Quantum bond vibrations in a C₂₀H₁₄ skeleton with two five-membered rings and two eight-membered rings

In a Su–Schrieffer–Heeger model without Coulomb terms, 20 π electrons in all, each of spin ½, move on 20 carbon atoms, bonded along 1–2–3–4–5–6–7–8–9–10–11–4, 1–20–19–3, 5–18–19, 8–17–16–15–14–13–12–9. The one-electron matrix h has −t on each of the 23 bonds, and each t is the coordinate of its own untruncated oscillator, with the potential (t − 1)²/κ and the quantum ω. In units of an unstrained bond's hopping, κ = 1 and ω = 0.05. Enclose the ground energy E, counted from the free oscillators' zero-point energy.

Bounds are rounded outwards (lower ones down, upper ones up), and both terms of a bond's energy are rounded so as to lower it. The tables' gaps come from the printed numbers.

At t = 1, det(x + h) = (x − 1)(x¹⁹ + x¹⁸ − 22x¹⁷ − 22x¹⁶ + 199x¹⁵ + 195x¹⁴ − 961x¹³ − 901x¹² + 2688x¹¹ + 2336x¹⁰ − 4403x⁹ − 3375x⁸ + 4045x⁷ + 2493x⁶ − 1861x⁵ − 749x⁴ + 339x³ + 59x² − 13x − 1). The occupied Hückel levels are −2.484, −2.211, −1.770, −1.626, −1.557, −1.321, −1.000, −0.738, −0.418, −0.206, which before rounding give −26.666. A Lewis structure that doubles 1–20, 2–3, 4–5, 6–7, 8–17, 9–12, 10–11, 13–14, 15–16, 18–19, at t = 2, gives E ≤ −10·3 = −30.

At any geometry the electrons' energy is at least −tr|X|, with X = h − μ, and tr|X| ≤ tr(A + XA⁻¹X)/2 for every matrix A > 0. That is quadratic in the t's, so H lies above a set of softened harmonic oscillators. For μ = 0 and a diagonal A, each atom adds −A/2. A bond gains −ct², with c the mean of 1/A on its two atoms, and its ground energy is −c/(1 − κc) + (ω/2)(√(1 − κc) − 1).
A = 2.5, as in McClelland's bound, gives E ≥ −20·1.25 − 23(0.6667 + 0.0057) = −40.4652. Better, take A = 2.4 on the 14 atoms with two bonds and 2.8 on the six atoms with three bonds:
nine bonds of type 2–2: c = 5/12, 1 − κc = 7/12, energy −0.7143 − 0.006
ten bonds of type 2–3: c = 65/168, 1 − κc = 103/168, energy −0.6311 − 0.0055
four bonds of type 3–3: c = 5/14, 1 − κc = 9/14, energy −0.5556 − 0.005
So E ≥ −(14·2.4 + 6·2.8)/2 − 9·0.7203 − 10·0.6366 − 4·0.5606 = −40.2911.

From above, relaxing the bonds to t = 1 + κp, with p the bond order, moves the levels to −3.81, −3.43, −2.85, −2.68, −2.44, −2.19, −1.62, −1.21, −0.73, −0.50, at an elastic cost of 8.241. From the unrounded levels, that determinant gives E ≤ −34.677, and mixing in states with one phonon and one electron–hole pair gives E ≤ −34.733 (60 ms). The unrounded levels' HOMO–LUMO gap goes from 0.272 to 0.747. The tables give upper minus lower bound relative to the upper bound's gain over Hückel, here 8.067. The choice A = |X|, with μ at the Fermi level, makes the inequality exact at one geometry. At the relaxed one its diagonal is 2.13, 2.00, 2.34, 2.32, 2.37, 2.00, 2.07, 2.31, 2.35, 2.04, 2.06, 2.07, 2.11, 2.09, 2.10, 2.09, 2.08, 1.96, 2.38, 2.02. The first two rows are worked above, and the last bound is a separate certificate with a full matrix A.
A | E ≥ | gap
a number | −40.4652 | 71%
by number of bonds | −40.2911 | 69%
|X| with every t ≈ 1.57 | no bound: the oscillators are unstable | undefined
|X| at the relaxed geometry | no bound: the oscillators are unstable | undefined
optimized (0.4 s) | −35.038 | 3.8%

The optimized A leaves frequencies of 0.04 to 0.80 times ω. Against the determinant it loses 0.361, 20% of that in the potential's minimum and 80% in zero-point energy, while the phonon admixture gains 0.056. Uncertified:
bonds | Hückel p | relaxed t | mean t in the lower bound
1–2 | 0.61 | 1.53 | 1.60
1–20 | 0.69 | 1.76 | 1.68
2–3 | 0.62 | 1.70 | 1.61
3–4 | 0.45 | 1.41 | 1.45
3–19 | 0.48 | 1.41 | 1.46
4–5 | 0.41 | 1.29 | 1.36
4–11 | 0.65 | 1.78 | 1.66
5–6 | 0.57 | 1.69 | 1.53
5–18 | 0.59 | 1.55 | 1.63
6–7 | 0.66 | 1.54 | 1.69
7–8 | 0.60 | 1.72 | 1.57
8–9 | 0.37 | 1.31 | 1.37
8–17 | 0.56 | 1.45 | 1.53
9–10 | 0.64 | 1.77 | 1.64
9–12 | 0.53 | 1.41 | 1.48
10–11 | 0.60 | 1.46 | 1.59
12–13 | 0.68 | 1.82 | 1.73
13–14 | 0.58 | 1.44 | 1.51
14–15 | 0.66 | 1.81 | 1.71
15–16 | 0.59 | 1.45 | 1.52
16–17 | 0.67 | 1.80 | 1.69
18–19 | 0.58 | 1.66 | 1.56
19–20 | 0.53 | 1.48 | 1.52

one change | range of relaxed t | E ≥, relaxed A | E ≥, optimized A | E ≤ | gap
ω = 0.03 | as above | unstable | −34.922 | −34.712 | 2.6%
ω = 0.3 | as above | unstable | −36.320 | −34.961 | 16%
ω = 0.5 | as above | unstable | −37.192 | −35.106 | 25%
ω = 1 | as above | unstable | −39.103 | −35.389 | 43%
κ = 0.1 | 1.04 to 1.07 | −27.500 | −27.499 | −27.464 | 4.4%
κ = 0.2 | 1.07 to 1.14 | −28.333 | −28.331 | −28.264 | 4.2%
κ = 0.3 | 1.11 to 1.21 | −29.167 | −29.162 | −29.064 | 4.1%
κ = 1.2 | 1.31 to 2.01 | unstable | −36.776 | −36.403 | 3.8%
κ = 1.5 | 1.35 to 2.32 | unstable | −39.446 | −38.981 | 3.8%